Raising a lower bound with T1 and T2 operators, a few at a time: 4 electrons in 5 orbitals of CrF₄²⁻

CrF₄²⁻, tetrahedral at the metal. We keep 4 electrons in 5 localized ROHF/def2-SVP orbitals of the triplet, and freeze the other 58. Filled in the mean field: 1 = dz²(Cr). Half filled: 2 = dx²−y²(Cr), 3 = dxy(Cr). Empty: 4 = dyz(Cr), 5 = dxz(Cr).

Let a_p and b_p remove an up and a down electron from orbital p, and E_pq = a_p†a_q + b_p†b_q. Then H = Σ h_pq E_pq + ½ Σ (pq|rs) (E_pq E_rs − δ_qr E_ps) is defined by these rounded integrals, with h_pq = h_qp and (pq|rs) = (qp|rs) = (rs|pq). Any others are set to zero. That can drop small repulsion integrals, apart from their mean field, which we add to h. With that and the rounding, this H is only a model of the active space. Energies are in millihartree.
h11 = −2156, h22 = −2144, h33 = −2111, h44 = −2022, h55 = −2022
(11|11) = 789, (11|22) = 722, (11|33) = 718, (11|44) = 722, (11|55) = 722, (22|22) = 797, (22|33) = 758, (22|44) = 708, (22|55) = 708, (33|33) = 787, (33|44) = 705, (33|55) = 705, (44|44) = 738, (44|55) = 683, (55|55) = 738
(12|12) = 35, (13|13) = 35, (14|14) = 20, (15|15) = 20, (23|23) = 17, (24|24) = 29, (25|25) = 29, (34|34) = 30, (35|35) = 30, (45|45) = 28
(44|12) = 15, (55|12) = −15
(13|45) = −15, (14|24) = −8, (14|35) = 8, (15|25) = 8, (15|34) = 8, (24|35) = −13, (25|34) = 13

E₀ is the lowest energy of this finite-basis H for 4 electrons with total spin 1. ⟨H⟩ is linear in the moments γ_pq = ⟨E_pq⟩ and Γ(pq|rs) = ⟨E_pq E_rs⟩ − δ_qr γ_ps, the spin-free one- and two-electron reduced density matrices (RDMs). As H is real, we can take the state to be real, with γ_pq = γ_qp and Γ(pq|rs) = Γ(rs|pq) = Γ(qp|sr). Minimizing ⟨H⟩ over all values of the moments that meet a chosen set of necessary conditions is a semidefinite program, and gives a lower bound (the variational 2-RDM method, or bootstrap).

Our operators are the excitations E_pq, the triplet excitations M_pq = √6 b_p†a_q, the singlet pairs S_pq = b_q a_p + b_p a_q, the triplet pairs T_pq = √6 a_q a_p, the hole pairs S† and T†, and c_p = √2 a_p and c†. The square roots only clear fractions. Averaging a state over all directions of its spin leaves γ and Γ unchanged, so we always do so, for trial states too. Then γ and Γ determine the averages of our operators' products, through ⟨a_p†a_q⟩ = γ_pq/2, ⟨a_p†b_r†b_s a_q⟩ = [2Γ(pq|rs) + Γ(ps|rq)]/6 and ⟨a_p†a_r†a_s a_q⟩ = [Γ(pq|rs) − Γ(ps|rq)]/6, and the same with a and b exchanged.

The N-representability conditions that we impose are:
- Sum rules, two for the number of electrons and one for the total spin: Σ γ_pp = 4, Σ_r Γ(pq|rr) = 3γ_pq and Σ Γ(pq|qp) = −4.
- The square O†O has ⟨O†O⟩ ≥ 0 for every real combination O of the operators in a chosen basis, so that their moment matrix ⟨A†B⟩ is positive semidefinite. It has a block for each type of operator, and the constant 1 counts as type E. Complete blocks give the P (S, T), Q (S†, T†) and G (E, M) conditions.

For a cubic operator O, the three-body terms cancel in the anticommutator {O†, O} = O†O + OO†, which we take as its square. So ⟨{O†, O}⟩ ≥ 0 is one more condition on the same moments (Erdahl). Cubic operators in the basis get blocks of their own, with entries ⟨{A†, B}⟩. The blocks Ec and Ma hold the products E_pq c_r (spin 1/2) and M_pq a_r (spin 3/2), and if complete they give the T2 condition. Sc and Ta hold S_pq c_r (spin 1/2) and T_pq a_r (spin 3/2), and give T1. Not all are independent, as S_pq c_r + S_qr c_p + S_rp c_q = 0. As in the T2′ condition, block Ec can also take linear operators L′ and L″, through ⟨(O + L′)†(O + L′) + (O + L″)(O + L″)†⟩ ≥ 0. We still write this as ⟨{O†, O}⟩, counting L′ and L″ among O's terms and marking them, as in c1′ and c1″.

This H is small enough to diagonalize, so we do that first. To make a trial state, we take the main kets of the exact lowest state, and optimize and round their amplitudes. This trial state, which we don't normalize, gives an upper bound. In its kets, pq creates the singlet pair a_p†b_q† + a_q†b_p†, pp creates a_p†b_p†, and a lone p creates a_p†.
ψ = 50|11 2 3⟩ + 7|11 4 5⟩ − 4|44 2 3⟩ − 4|55 2 3⟩ − 2|45 1 2⟩
Its energy is U ≈ −4234.937, and its correlation energy, counted from its first ket, is 7.9. The orbitals hold 1.97, 0.98, 0.98, 0.03 and 0.03 electrons, each rounded separately. By the gap we mean U minus the lower bound, and by a gain or loss a rise or fall of the lower bound. We also use E₀ to judge our progress and decide when to stop.

We start with every linear and quadratic operator in the basis. The bound is then −4250.96.

At each step we look for single operators or small groups that would rule out the current minimizer, and shortlist them, mainly by cheap estimates that use ψ. We try each candidate by solving again, and keep the one that raises the bound most per operator. Those that we show or work through are picked afterwards: the winner, and a sample that favours large gains and violations. Choices are made before rounding, and ties or very near ties are broken arbitrarily. Gains, losses and computed bounds follow from the rounded gaps, so a very small gain or loss shows as zero. Moments, matrix entries, weights and other diagnostics are each rounded from unrounded values, so they can disagree in the last digits, or show as zero when small. Numbers are computed in floating point unless they are called proved. Proved bounds are rounded outwards, and the windows between them come from the printed numbers, as do percentages. By the minimizer we mean the optimal moments, taken near their analytic centre if they aren't unique.

Step 1. The gap is 16.02. We try 30 candidates, and show 7.
The off-diagonal moments that lower the minimizer's energy most, relative to ψ, are Γ(13|13) = −0.25 (0.00 in ψ; coefficient 35 in ⟨H⟩, counting every term with this moment), Γ(12|21) = −1.14 (−0.97 in ψ; coefficient 35 in ⟨H⟩), Γ(45|54) = −0.19 (−0.02 in ψ; coefficient 28 in ⟨H⟩) and Γ(24|35) = 0.31 (0.14 in ψ; coefficient −26 in ⟨H⟩).
Gains from some candidates: E13c3, E33c1 and c1′ → 0.47; E21c4 → 0.16; S11c4 and S33c4 → 0.71; S11c4, S33c4 and S55c4 → 1.03; S11c5 and S33c5 → 0.71; S22c3 and S25c4 → 0.15; S23c5 → 0.10.
A larger group can help where its members can't. So when progress is slow, we may also add many of a block's operators at once, and repeatedly drop those that the certificate needs least. Of the groups along the way that are small enough for one step (never over 14) and keep over 15% of the gain that the pruning starts with, we take the one that gains most per operator. Blocks that are hardly violated or lack fewer than four operators are left out. A dash means that the operators added gain too little to be worth pruning, or that pruning left no such group. In block Ec the pruning starts from only 64 of the missing operators.
block | lowest eigenvalue if complete | missing operators | gain from all | group left by pruning | its gain | per operator
Ec | −0.51 | 135 | 11.70 | E11c4, E21c4, E22c4, E33c4, E52c3, E55c4 | 1.98 | 0.33
Ma | −0.083 | 50 | 0.08 | – | – | –
Sc | −0.62 | 50 | 9.17 | S11c4, S12c4, S13c5, S22c4, S33c4, S55c4 | 3.41 | 0.57
We keep S11c4, S12c4, S13c5, S22c4, S33c4 and S55c4.

The dual solution is a certificate: it writes ⟨H⟩ as the bound plus nonnegative terms, such as weighted squares. A term's slack is its value in ψ, so the slacks add up to the gap and show where the bound, or ψ, falls short. In a tight certificate, an operator's square can therefore have a large weight only if the operator nearly annihilates ψ. A certificate's split into squares isn't unique, so squares that we quote in different places can come from different splits.

Step 2. The gap is 12.61. We try 36 candidates, and show 6.
Slack in each block or other part of the certificate, leaving out any that rounds to zero: E 8.9, S 2.3, S† 0.3, Sc 1.1.
Gains from some candidates: E11c4, E22c4, E33c4, E53c2 and E55c4 → 1.36; E11c5, E22c5, E33c5, E43c2 and c5′ → 1.56; E21c4, E41c1 and E55c4 → 0.02; S22c3 and S24c5 → 0.56; S22c3, S24c5, S25c4 and S55c3 → 1.09; S22c3, S24c5 and S55c3 → 0.91.
We again add many operators at once and prune them. In block Ec the pruning starts from only 64 of the missing operators.
block | lowest eigenvalue if complete | missing operators | gain from all | group left by pruning | its gain | per operator
Ec | −0.51 | 135 | 8.73 | E11c5, E22c5, E33c5, E43c2, E52c2, c5′ | 2.30 | 0.38
Ma | −0.093 | 50 | 0.06 | – | – | –
Sc | −0.47 | 44 | 5.76 | S11c5, S12c5, S22c5, S33c5, S44c5 | 1.82 | 0.36
We keep E11c5, E22c5, E33c5, E43c2, E52c2 and c5′.

If a square averages to −v at the minimizer, forcing it up to zero should raise the bound by about kv²/2, where k is its stiffness. A new operator often gains more than that, since it allows other squares too. One extra solve gives the stiffness of every square: 1/k = gᵀ(∇²Φ)⁻¹g, where g is the gradient of that average with respect to the independent moments, and Φ = −μ Σ log det is the interior-point solver's barrier, summed over the blocks and scalar inequalities, at the central path's point with μ = gap/200.

Step 3. The gap is 10.31. We try 50 candidates, and show 8.
Terms with most slack, taking at most one from each block: the square of S44 + 0.73 S33 + 0.54 S55 + 0.34 S22 + … with weight 12 has 2.2; the square of E13 − 0.58 E45 − 0.25 E54 + 0.23 E31 + … with weight 15 has 1.4; the square of c5′ − 0.61 E22c5 + 0.57 E43c2 + 0.54 E11c5 + … with weight 8.5 has 1.1.
Off the diagonal, the energy is lowered most by Γ(13|13) = −0.23 (0.00 in ψ; coefficient 35 in ⟨H⟩), Γ(12|21) = −1.17 (−0.97 in ψ; coefficient 35 in ⟨H⟩) and Γ(35|53) = −0.21 (−0.01 in ψ; coefficient 30 in ⟨H⟩).
The minimizer has γ22 = 1.23 (0.98 in ψ) and Γ(22|33) = 0.56 (0.98 in ψ). For A = S22c3, B = S24c5 and C = S44c3,
⟨{A†, A}⟩ = 8 − 8γ22 − 4γ33 + 4Γ(22|22) + 4Γ(22|33) = −0.14
⟨{A†, B}⟩ = 2Γ(24|35) = 0.27, ⟨{B†, B}⟩ = 4 − 2γ22 − 2γ44 − 2γ55 + 2Γ(22|44) + Γ(22|55) + 2Γ(24|42) + Γ(44|55) = 1.14
⟨{A†, C}⟩ = 4Γ(24|24) = −0.58, ⟨{B†, C}⟩ = 2Γ(24|53) = −0.07, ⟨{C†, C}⟩ = 8 − 4γ33 − 8γ44 + 4Γ(33|44) + 4Γ(44|44) = 4.63
So O = A − 0.2B + 0.1C has ⟨{O†, O}⟩ = −0.27, against 0.16 in ψ.
Adding S22c3, S24c5 and S44c3 would give the enlarged matrix the lowest eigenvalue −0.26, whose eigenvector's square has stiffness 20, which suggests a gain of 0.68. They gain 0.54, and separately they gain 0.19, 0.00 and 0.00.
Other candidates:
add | lowest eigenvector of the enlarged matrix | eigenvalue −v | eigenvector's square in ψ | k | kv²/2 | gain
E14c3 | 0.7 c5′ − 0.4 E22c5 + 0.4 E43c2 + 0.04 E14c3 + … | −0.0031 | 0.061 | 4300 | 0.02 | 0.06
E15c2 | 0.6 c5′ − 0.4 E22c5 + 0.4 E43c2 + 0.1 E15c2 + … | −0.011 | 0.080 | 1400 | 0.08 | 0.15
E35c3 | 0.7 c5′ − 0.4 E22c5 + 0.4 E43c2 + 0.1 E35c3 + … | −0.013 | 0.081 | 2600 | 0.22 | 0.24
c5″ | 0.6 c5′ − 0.4 E22c5 + 0.4 c5″ − 0.4 E33c5 + … | −0.030 | 0.031 | 6200 | 2.8 | 1.00
S22c3 | S22c3 | −0.14 | 0.15 | 18 | 0.18 | 0.19
S22c3, S44c3 | S22c3 + 0.1 S44c3 | −0.21 | 0.21 | 18 | 0.40 | 0.35
S35c1 | 0.7 S35c1 + 0.5 S11c4 − 0.4 S13c5 − 0.4 S12c4 + … | −0.043 | 0.050 | 48 | 0.04 | 0.12
We keep c5″.

Step 4. The gap is 9.31. We try 48 candidates, and show 7.
Slack by part: E 4.3, S 2.5, S† 0.3, Ec 1.0, Sc 1.2.
Gains from some candidates: E21c5 and E45c4 → 0.32; E21c5, E45c4 and E51c1 → 0.58; E45c4 → 0.12; S11c5, S12c5, S22c5, S33c5 and S44c5 → 1.66; S11c5, S12c5, S22c5 and S44c5 → 0.82; S35c1 → 0.11; S45c1 → 0.16.
We again add many operators at once and prune them. In block Ec the pruning starts from only 64 of the missing operators.
block | lowest eigenvalue if complete | missing operators | gain from all | group left by pruning | its gain | per operator
Ec | −0.37 | 128 | 5.43 | E11c4, E13c5, E15c3, E21c4, E22c4, E31c5, E33c4, E35c1, E41c1, E42c1, E53c1, E53c2, E54c5 | 2.67 | 0.21
Sc | −0.42 | 44 | 3.36 | S11c5, S12c5, S13c4, S22c5, S33c5, S44c5 | 2.47 | 0.41
We keep S11c5, S12c5, S13c4, S22c5, S33c5 and S44c5.

Step 5. The gap is 6.84. We try 51 candidates, and show 10.
Terms with most slack: the square of c5′ + 0.66 c5″ − 0.62 E22c5 − 0.53 E33c5 + … with weight 22 has 1.6; the square of E24 − 0.62 E14 − 0.55 E35 − 0.32 E53 + … with weight 16 has 1.1.
The minimizer has Γ(11|22) = 2.27 (1.93 in ψ) and γ11 = 1.76 (1.97 in ψ). For A = E12c2,
⟨{A†, A}⟩ = γ11 − Γ(11|22) + Γ(22|22) = −0.0054
So O = A has ⟨{O†, O}⟩ = −0.0054, against 0.038 in ψ.
Adding E12c2 would give eigenvalue −0.0054 and stiffness 99, so we expect less than 0.01. It gains 0.00. The new minimizer satisfies this square mainly by moving Γ(11|22) from 2.2739 to 2.2692.
Other candidates:
add | eigenvector | −v | in ψ | k | kv²/2 | gain
E15c1 | 0.9 E15c1 + 0.5 E11c5 + 0.2 c5′ − 0.1 c5″ + … | −0.10 | 0.006 | 33 | 0.17 | 0.17
E24c1, E53c1 | E24c1 − 0.3 E53c1 | −0.074 | 0.048 | 51 | 0.14 | 0.24
E25c2 | 0.7 c5′ + 0.4 E43c2 − 0.3 E22c5 + 0.1 E25c2 + … | −0.010 | 0.062 | 2500 | 0.13 | 0.29
E35c3 | 0.7 c5′ − 0.4 E22c5 + 0.4 c5″ + 0.06 E35c3 + … | −0.0020 | 0.039 | 16000 | 0.03 | 0.08
E51c2 | 0.7 c5′ + 0.4 c5″ − 0.4 E22c5 + 0.021 E51c2 + … | −0.0010 | 0.033 | 28000 | 0.01 | 0.04
S15c4, S45c1 | 0.8 S45c1 − 0.6 S15c4 | −0.15 | 0.022 | 19 | 0.21 | 0.27
S23c5 | 0.9 S12c4 + 0.4 S22c4 + 0.2 S13c5 − 0.1 S23c5 + … | −0.0030 | 0.041 | 70 | <0.01 | 0.00
S35c1 | S35c1 + 0.2 S13c5 + 0.1 S11c4 + 0.06 S33c4 + … | −0.047 | 0.014 | 100 | 0.11 | 0.16
S45c1 | S45c1 | −0.090 | 0.012 | 64 | 0.26 | 0.24
We keep E25c2, which takes two electrons from dx²−y²(Cr) and dxz(Cr) and puts one into dx²−y²(Cr). The new certificate has E25c2 in the square of c5′ + 0.63 c5″ − 0.56 E22c5 + 0.4 E43c2 + 0.12 E25c2 + …, with weight 22, and its cross terms with E25c2 supply 4.1 of the coefficient 26 of Γ(25|34) in ⟨H⟩.

Step 6. The gap is 6.55. We try 52 candidates, and show 7.
Slack by part: E 2.0, S 1.3, Ec 1.6, Sc 1.7.
(a) The minimizer has γ11 = 1.751 (1.97 in ψ), Γ(15|51) = −0.121 (−0.02 in ψ; coefficient 20 in ⟨H⟩), Γ(11|11) = 1.737 and Γ(11|55) = 0.12. For O = E15c1 + 0.5 E11c5,
⟨{O†, O}⟩ = [2γ11 − Γ(11|11) + Γ(11|55) + 2Γ(15|51)] + 0.25[2γ11 + 2Γ(11|11)] − [γ11 + Γ(11|11)] = 1.643 + 1.744 − 3.488 = −0.101, against 0.005 in ψ.
Adding E15c1 would give eigenvalue −0.10 and stiffness 31, so we expect 0.16. It gains 0.16.
(b) The minimizer has γ55 = 0.21 (0.03 in ψ) and γ44 = 0.19 (0.03 in ψ). For A = S45c1,
⟨{A†, A}⟩ = 4 − 2γ11 − 2γ44 − 2γ55 + Γ(11|44) + Γ(11|55) + 2Γ(44|55) + 2Γ(45|54) = −0.09
So O = A has ⟨{O†, O}⟩ = −0.090, against 0.012 in ψ.
Adding S45c1 would give eigenvalue −0.089 and stiffness 62, so we expect 0.25. It gains 0.23.
Gains from other candidates: E21c4 → 0.09; E24c1 → 0.01; E25c1 → 0.03; S11c2, S44c1 and S55c1 → 0.35; S24c1 → 0.02.
We keep S45c1, which takes three electrons from dz²(Cr), dyz(Cr) and dxz(Cr). Since S45c1 takes an electron from the nearly empty dyz(Cr), and its adjoint puts an electron into the nearly full dz²(Cr), both nearly annihilate ψ, and its square averages to only 0.012 there.

Step 7. The gap is 6.32. We try 51 candidates, and show 10.
The minimizer has γ55 = 0.21 (0.03 in ψ) and γ44 = 0.19 (0.03 in ψ). For A = S55c1 and B = S44c1,
⟨{A†, A}⟩ = 8 − 4γ11 − 8γ55 + 4Γ(11|55) + 4Γ(55|55) = −0.11
⟨{A†, B}⟩ = 4Γ(45|45) = 0.11, ⟨{B†, B}⟩ = 8 − 4γ11 − 8γ44 + 4Γ(11|44) + 4Γ(44|44) = −0.02
So O = A − 0.7B has ⟨{O†, O}⟩ = −0.27, against 0.004 in ψ.
Adding S44c1 and S55c1 would give eigenvalue −0.18 and stiffness 14, so we expect 0.23. They gain 0.20, and separately they gain 0.00 and 0.06.
Other candidates:
add | eigenvector | −v | in ψ | k | kv²/2 | gain
E12c5 | 0.7 c5′ − 0.4 E22c5 − 0.3 E33c5 − 0.08 E12c5 + … | −0.0065 | 0.050 | 1200 | 0.03 | 0.06
E21c5 | E21c5 − 0.07 c5′ + 0.06 E33c5 − 0.05 E22c5 + … | −0.048 | 0.062 | 47 | 0.05 | 0.09
E42c3 | 0.7 c5′ − 0.4 E22c5 − 0.3 E42c3 − 0.3 E33c5 + … | −0.021 | 0.054 | 270 | 0.06 | 0.22
S12c3 | S45c1 + 0.07 S12c3 | −0.0030 | 0.017 | 490 | <0.01 | 0.02
S14c3 | 0.9 S14c3 + 0.4 S13c4 + 0.1 S11c5 + 0.1 S12c5 + … | −0.026 | 0.011 | 100 | 0.03 | 0.08
S15c3 | 0.9 S15c3 + 0.2 S13c5 + 0.2 S11c4 − 0.2 S12c4 + … | −0.050 | 0.015 | 49 | 0.06 | 0.15
S23c1 | 0.9 S45c1 − 0.4 S23c1 | −0.032 | 0.011 | 190 | 0.10 | 0.14
S35c1 | S35c1 + 0.1 S11c4 + 0.1 S13c5 + 0.1 S12c4 + … | −0.054 | 0.016 | 76 | 0.11 | 0.15
S55c1 | S55c1 | −0.11 | 0.049 | 8.7 | 0.05 | 0.06
We keep E42c3, which takes two electrons from dx²−y²(Cr) and dxy(Cr) and puts one into dyz(Cr).

Step 8. The gap is 6.10. We try 51 candidates, and show 8.
The minimizer has γ55 = 0.21 (0.03 in ψ). For A = S55c1 and B = S44c1,
⟨{A†, A}⟩ = 8 − 4γ11 − 8γ55 + 4Γ(11|55) + 4Γ(55|55) = −0.05
⟨{A†, B}⟩ = 4Γ(45|45) = 0.10, ⟨{B†, B}⟩ = 8 − 4γ11 − 8γ44 + 4Γ(11|44) + 4Γ(44|44) = 0.07
So O = A − 0.6B has ⟨{O†, O}⟩ = −0.14, against 0.008 in ψ.
Adding S44c1 and S55c1 would give eigenvalue −0.10 and stiffness 12, so we expect 0.06. They gain 0.04, and separately they gain 0.00 and 0.00.
Other candidates:
add | eigenvector | −v | in ψ | k | kv²/2 | gain
E12c5 | 0.7 c5′ − 0.4 E22c5 + 0.4 c5″ − 0.06 E12c5 + … | −0.0028 | 0.048 | 2700 | 0.01 | 0.02
E15c1 | 0.9 E15c1 + 0.5 E11c5 + 0.2 c5′ − 0.2 c5″ + … | −0.072 | 0.0089 | 24 | 0.06 | 0.07
E34c1 | 0.7 c5′ + 0.4 c5″ − 0.4 E22c5 − 0.1 E34c1 + … | −0.0011 | 0.036 | 14000 | 0.01 | 0.02
E53c3 | 0.7 c5′ − 0.4 E22c5 − 0.3 E33c5 − 0.3 E53c3 + … | −0.0080 | 0.045 | 1700 | 0.05 | 0.21
S11c2, S44c1, S55c1 | 0.9 S55c1 − 0.5 S44c1 − 0.05 S11c2 | −0.11 | 0.015 | 14 | 0.08 | 0.06
S15c4 | 0.7 S15c4 − 0.7 S45c1 | −0.029 | 0.024 | 17 | 0.01 | 0.02
S35c1 | S35c1 + 0.2 S11c4 + 0.1 S13c5 + 0.09 S12c4 + … | −0.047 | 0.017 | 72 | 0.08 | 0.08
We keep E53c3, which takes two electrons from dxy(Cr) and puts one into dxz(Cr).

Step 9. The gap is 5.89. We try 65 candidates, and show 6.
Gains from some candidates: E15c1 → 0.04; E25c1 and E43c1 → 0.13; E35c3 → 0.10; S11c3 → 0.05; S11c3 and S15c4 → 0.06; S35c1 → 0.03.
We again add many operators at once and prune them. In block Ec the pruning starts from only 64 of the missing operators.
block | lowest eigenvalue if complete | missing operators | gain from all | group left by pruning | its gain | per operator
Ec | −0.18 | 125 | 2.29 | E11c4, E13c5, E14c1, E21c4, E22c4, E24c1, E33c4, E35c1, E41c1, E42c1, E42c2, E52c3, E53c1, c4′ | 1.14 | 0.081
Sc | −0.090 | 37 | 0.35 | S11c3, S22c3, S44c3 | 0.09 | 0.030
We keep E35c3, which takes two electrons from dxy(Cr) and dxz(Cr) and puts one into dxy(Cr).

Step 10. The gap is 5.79. We try 64 candidates, and show 4.
Gains from some candidates: E15c1 → 0.06; S11c3 → 0.05; S22c1 and S55c1 → 0.00; S24c1 → 0.01.
We again add many operators at once and prune them. In block Ec the pruning starts from only 64 of the missing operators.
block | lowest eigenvalue if complete | missing operators | gain from all | group left by pruning | its gain | per operator
Ec | −0.17 | 124 | 2.19 | E11c4, E14c1, E21c4, E22c4, E24c1, E33c4, E35c1, E41c1, E42c1, E42c2, E52c3, E53c1, E55c4, c4′ | 1.10 | 0.079
Sc | −0.094 | 37 | 0.30 | S11c3, S22c3, S44c3 | 0.09 | 0.030
We keep E11c4, E14c1, E21c4, E22c4, E24c1, E33c4, E35c1, E41c1, E42c1, E42c2, E52c3, E53c1, E55c4 and c4′.

Step 11. The gap is 4.69. We try 55 candidates, and show 6.
Terms with most slack: the square of S11c5 − 0.9 S13c4 − 0.84 S12c5 + 0.31 S22c5 + … with weight 6.1 has 0.8; the square of c5′ − 0.53 E22c5 − 0.37 E42c3 − 0.36 E33c5 + … with weight 11 has 0.8.
Off the diagonal, the energy is lowered most by Γ(12|21) = −1.10 (−0.97 in ψ; coefficient 35 in ⟨H⟩), Γ(13|13) = −0.12 (0.00 in ψ; coefficient 35 in ⟨H⟩) and Γ(25|52) = −0.09 (−0.01 in ψ; coefficient 29 in ⟨H⟩).
Gains from some candidates: E13c5 → 0.08; E13c5, E15c3 and E44c4 → 0.26; E15c1 → 0.06; E34c3 → 0.14; E44c4 → 0.06; S12c3 and S14c5 → 0.03.
We again add many operators at once and prune them. In block Ec the pruning starts from only 64 of the missing operators.
block | lowest eigenvalue if complete | missing operators | gain from all | group left by pruning | its gain | per operator
Ec | −0.060 | 110 | 1.09 | E13c4, E13c5, E14c3, E15c1, E15c3, E21c5, E25c1, E34c1, E34c3, E43c1, E45c4, E51c1, E52c1 | 0.70 | 0.054
Sc | −0.062 | 37 | 0.12 | – | – | –
We keep E34c3, which takes two electrons from dxy(Cr) and dyz(Cr) and puts one into dxy(Cr).

Step 12. The gap is 4.55. We try 53 candidates, and show 10.
The minimizer has Γ(11|33) = 1.40 (1.93 in ψ) and γ55 = 0.15 (0.03 in ψ). For A = S15c3, B = S11c4, C = S33c4 and D = S55c4,
⟨{A†, A}⟩ = 4 − 2γ11 − 2γ33 − 2γ55 + Γ(11|33) + 2Γ(11|55) + 2Γ(15|51) + Γ(33|55) = −0.004
⟨{A†, B}⟩ = 2Γ(15|43) = −0.028, ⟨{B†, B}⟩ = 8 − 8γ11 − 4γ44 + 4Γ(11|11) + 4Γ(11|44) = 0.31
⟨{A†, C}⟩ = −2Γ(13|54) − 2Γ(14|53) = −0.019, ⟨{B†, C}⟩ = 4Γ(13|13) = −0.47, ⟨{C†, C}⟩ = 8 − 8γ33 − 4γ44 + 4Γ(33|33) + 4Γ(33|44) = 1.74
⟨{A†, D}⟩ = 2Γ(15|34) = −0.05, ⟨{B†, D}⟩ = 4Γ(15|15) = −0.77, ⟨{C†, D}⟩ = 4Γ(35|35) = 0.06, ⟨{D†, D}⟩ = 8 − 4γ44 − 8γ55 + 4Γ(44|55) + 4Γ(55|55) = 6.85
So O = A + 0.3B + 0.1C + 0.04D has ⟨{O†, O}⟩ = −0.019, against 0.024 in ψ.
Adding S15c3 would give eigenvalue −0.024 and stiffness 49, so we expect 0.01. It gains 0.02.
Other candidates:
add | eigenvector | −v | in ψ | k | kv²/2 | gain
E13c5 | 0.5 c4′ − 0.5 E24c1 + 0.5 E35c1 − 0.05 E13c5 + … | −0.0045 | 0.038 | 3100 | 0.03 | 0.08
E15c1 | 0.7 E15c1 + 0.5 E11c5 + 0.4 c5′ − 0.2 c5″ + … | −0.029 | 0.013 | 39 | 0.02 | 0.06
E23c4 | 0.6 c5′ − 0.5 E42c3 − 0.4 E22c5 + 0.03 E23c4 + … | −0.00048 | 0.031 | 4400 | <0.01 | 0.00
E23c5 | 0.6 E24c1 − 0.5 c4′ − 0.4 E35c1 + 0.04 E23c5 + … | −0.0013 | 0.039 | 1500 | <0.01 | 0.02
E44c4 | 0.5 E24c1 − 0.4 E44c4 − 0.4 E21c4 + 0.3 E55c4 + … | −0.020 | 0.044 | 260 | 0.05 | 0.05
E51c3 | 0.6 E24c1 − 0.5 E21c4 − 0.3 E22c4 + 0.05 E51c3 + … | −0.0023 | 0.066 | 260 | <0.01 | 0.01
E54c5 | 0.4 E11c4 − 0.4 E54c5 − 0.4 E21c4 − 0.4 E22c4 + … | −0.0091 | 0.052 | 560 | 0.02 | 0.03
S24c1 | 0.6 S13c5 − 0.6 S11c4 − 0.4 S12c4 + 0.3 S24c1 + … | −0.0029 | 0.042 | 370 | <0.01 | 0.00
S35c1 | 0.7 S13c5 + 0.6 S35c1 − 0.3 S11c4 − 0.3 S12c4 + … | −0.012 | 0.019 | 230 | 0.02 | 0.02
We keep E13c5, which takes two electrons from dxy(Cr) and dxz(Cr) and puts one into dz²(Cr).

Step 13. The gap is 4.47. We try 56 candidates, and show 8.
The minimizer has Γ(15|51) = −0.1020 (−0.02 in ψ; coefficient 20 in ⟨H⟩), γ11 = 1.8659 (1.97 in ψ), γ55 = 0.14, Γ(11|11) = 1.8149 and Γ(11|55) = 0.126. For O = E15c1 + 0.66 E11c5 − 0.3 c5″,
⟨{O†, O}⟩ = [2γ11 − Γ(11|11) + Γ(11|55) + 2Γ(15|51)] + 0.4356[2γ11 + 2Γ(11|11)] + 0.09[2 − γ55] − 1.32[γ11 + Γ(11|11)] + 0.6[γ11 + Γ(15|51)] − 0.396[2γ11 − Γ(11|55)] = 1.8389 + 3.2067 + 0.1674 − 4.8587 + 1.0583 − 1.4279 = −0.0153, against 0.0086 in ψ.
Adding E15c1 would give eigenvalue −0.025 and stiffness 41, so we expect 0.01. It gains 0.06.
Other candidates:
add | eigenvector | −v | in ψ | k | kv²/2 | gain
E15c3 | 0.6 E24c1 − 0.5 E35c1 − 0.4 E21c4 + 0.09 E15c3 + … | −0.012 | 0.061 | 680 | 0.05 | 0.11
E25c1, E52c1 | 0.7 c5′ − 0.4 E22c5 − 0.3 E42c3 − 0.3 E33c5 + … | −0.0011 | 0.034 | 3700 | <0.01 | 0.02
E54c5 | 0.4 E54c5 − 0.4 E11c4 + 0.4 E21c4 + 0.4 E22c4 + … | −0.0079 | 0.052 | 560 | 0.02 | 0.04
S12c3, S15c4 | 0.9 S15c4 − 0.4 S45c1 + 0.2 S12c3 | −0.045 | 0.015 | 17 | 0.02 | 0.03
S15c2 | 0.6 S11c5 − 0.6 S15c2 − 0.4 S13c4 − 0.4 S12c5 + … | −0.0081 | 0.030 | 100 | <0.01 | 0.02
S25c1 | 0.7 S11c5 + 0.6 S25c1 − 0.5 S13c4 + 0.2 S33c5 + … | −0.010 | 0.039 | 85 | <0.01 | 0.02
S35c1 | 0.7 S13c5 + 0.5 S35c1 − 0.3 S11c4 − 0.3 S12c4 + … | −0.011 | 0.021 | 250 | 0.02 | 0.02
We keep E15c3, which takes two electrons from dxy(Cr) and dxz(Cr) and puts one into dz²(Cr).

Step 14. The gap is 4.36. We try 57 candidates, and show 10.
Slack by part: E 0.49, S 0.66, Ec 1.65, Sc 1.56.
The minimizer has γ55 = 0.13 (0.03 in ψ) and γ44 = 0.11 (0.03 in ψ). For A = S45c1 and B = S15c4,
⟨{A†, A}⟩ = 4 − 2γ11 − 2γ44 − 2γ55 + Γ(11|44) + Γ(11|55) + 2Γ(44|55) + 2Γ(45|54) = 0.0054
⟨{A†, B}⟩ = −2 + γ11 + γ44 + γ55 − Γ(11|55) + Γ(14|41) − Γ(15|51) − Γ(44|55) − Γ(45|54) = 0.0149, ⟨{B†, B}⟩ = 4 − 2γ11 − 2γ44 − 2γ55 + Γ(11|44) + 2Γ(11|55) + 2Γ(15|51) + Γ(44|55) = 0.019
So O = A − 0.6B has ⟨{O†, O}⟩ = −0.0056, against 0.028 in ψ.
Adding S15c4 would give eigenvalue −0.0042 and stiffness 21, so we expect less than 0.01. It gains 0.00.
Other candidates:
add | eigenvector | −v | in ψ | k | kv²/2 | gain
E21c5, E43c1 | 0.7 c5′ − 0.4 E22c5 − 0.3 E42c3 − 0.3 E33c5 + … | −0.0011 | 0.036 | 1900 | <0.01 | 0.01
E34c1, E52c1 | 0.7 c5′ − 0.4 E22c5 − 0.4 E42c3 + 0.3 E11c5 + … | −0.0012 | 0.034 | 2700 | <0.01 | 0.01
E34c2 | 0.7 c5′ − 0.4 E22c5 − 0.3 E42c3 + 0.05 E34c2 + … | −0.0019 | 0.034 | 2600 | <0.01 | 0.02
E44c4 | 0.4 E44c4 − 0.4 E24c1 + 0.4 E21c4 + 0.3 E22c4 + … | −0.018 | 0.046 | 240 | 0.04 | 0.07
c4″ | 0.5 c4″ − 0.4 E11c4 − 0.4 E24c1 − 0.3 E55c4 + … | −0.0069 | 0.044 | 1000 | 0.02 | 0.07
S12c3, S14c5 | 0.7 S45c1 + 0.6 S14c5 − 0.2 S12c3 | −0.012 | 0.0060 | 110 | 0.01 | 0.01
S25c1 | 0.6 S11c5 + 0.6 S25c1 − 0.4 S13c4 + 0.2 S33c5 + … | −0.016 | 0.038 | 70 | 0.01 | 0.03
S34c1 | 0.6 S11c5 − 0.5 S13c4 − 0.5 S12c5 + 0.2 S34c1 + … | −0.0013 | 0.054 | 2000 | <0.01 | 0.01
S35c1 | 0.7 S13c5 + 0.4 S35c1 − 0.4 S11c4 − 0.4 S12c4 + … | −0.0084 | 0.028 | 390 | 0.01 | 0.02
We keep E44c4, which takes two electrons from dyz(Cr) and puts one into dyz(Cr).

At step 5 we also tried adding many operators at once and pruning them, but got no better small group. With 42 operators added, the bound is −4239.23 and the gap is 4.29. We stop here, after trying two more steps and undoing them, because they gain little per operator. The first one's best candidate, S15c3, would gain only 0.03. Adding many operators at once and pruning them gives no better small group.

To judge what completing one block would gain, we can add up kv²/2 over the negative eigenvectors that it would have at the last minimizer:
block | lowest eigenvalue | Σ kv²/2 | gain
Ec | −0.052 | 0.57 | 0.69
Ma | 0.15 | 0 | 0.00
Sc | −0.030 | 0.02 | 0.11
Ta | 0.14 | 0 | 0.00
Completing every cubic block would leave a gap of 3.57.

To see which of the first 13 choices still matter, we take each out of the final basis in turn:
operators | gain when added | loss if removed now
S11c4, S12c4, S13c5, S22c4, S33c4, S55c4 | 3.41 | 1.29
E11c5, E22c5, E33c5, E43c2, E52c2, c5′ | 2.30 | 0.27
c5″ | 1.00 | 0.03
S11c5, S12c5, S13c4, S22c5, S33c5, S44c5 | 2.47 | 1.52
E25c2 | 0.29 | 0.00
S45c1 | 0.23 | 0.00
E42c3 | 0.22 | 0.05
E53c3 | 0.21 | 0.05
E35c3 | 0.10 | 0.05
E11c4, E14c1, E21c4, E22c4, E24c1, E33c4, E35c1, E41c1, E42c1, E42c2, E52c3, E53c1, E55c4, c4′ | 1.10 | 1.50
E34c3 | 0.14 | 0.14
E13c5 | 0.08 | 0.17
E15c3 | 0.11 | 0.13

The sum-of-squares certificate for the conditions that we chose, rounded to rational numbers and verified in exact arithmetic, proves E₀ ≥ −4239.24. These are some of its main squares:
weight | operator | slack
16 | S44 + 0.44 S55 + 0.35 S33 + 0.21 S22 + … | 0.24
12 | c4′ + 0.49 E11c4 + 0.43 E14c1 + 0.43 E35c1 + … | 0.67
7.4 | c5′ − 0.52 E22c5 − 0.5 E42c3 − 0.36 E33c5 + … | 0.43
6.8 | S13c5 − 0.8 S11c4 − 0.73 S12c4 − 0.34 S22c4 + … | 0.71
6.3 | S11c5 − 0.89 S13c4 − 0.76 S12c5 + 0.32 S22c5 + … | 0.80
2.7 | E24c1 − 0.78 E21c4 − 0.74 E35c1 − 0.46 E44c4 + … | 0.48
To see why E14c1 and E11c4 go together, note that (E14c1)†|11 2 3⟩ = −0.5 (E11c4)†|11 2 3⟩. So this ket of ψ is annihilated by the adjoint of E14c1 + 0.5 E11c4. Its square averages to 0.005 in ψ, against 2.0 for E14c1 alone.
Since E24c1 takes an electron from the nearly empty dyz(Cr), and its adjoint puts an electron into the nearly full dz²(Cr), both nearly annihilate ψ, and its square averages to only 0.053 there.

With the trial state, we have proved −4239.24 ≤ E₀ ≤ −4234.93, a window of 4.31, or 55% of ψ's correlation energy. Our earlier diagonalization gave E₀ ≈ −4235.21, so the lower bound is off by 4.03 and the upper by 0.28.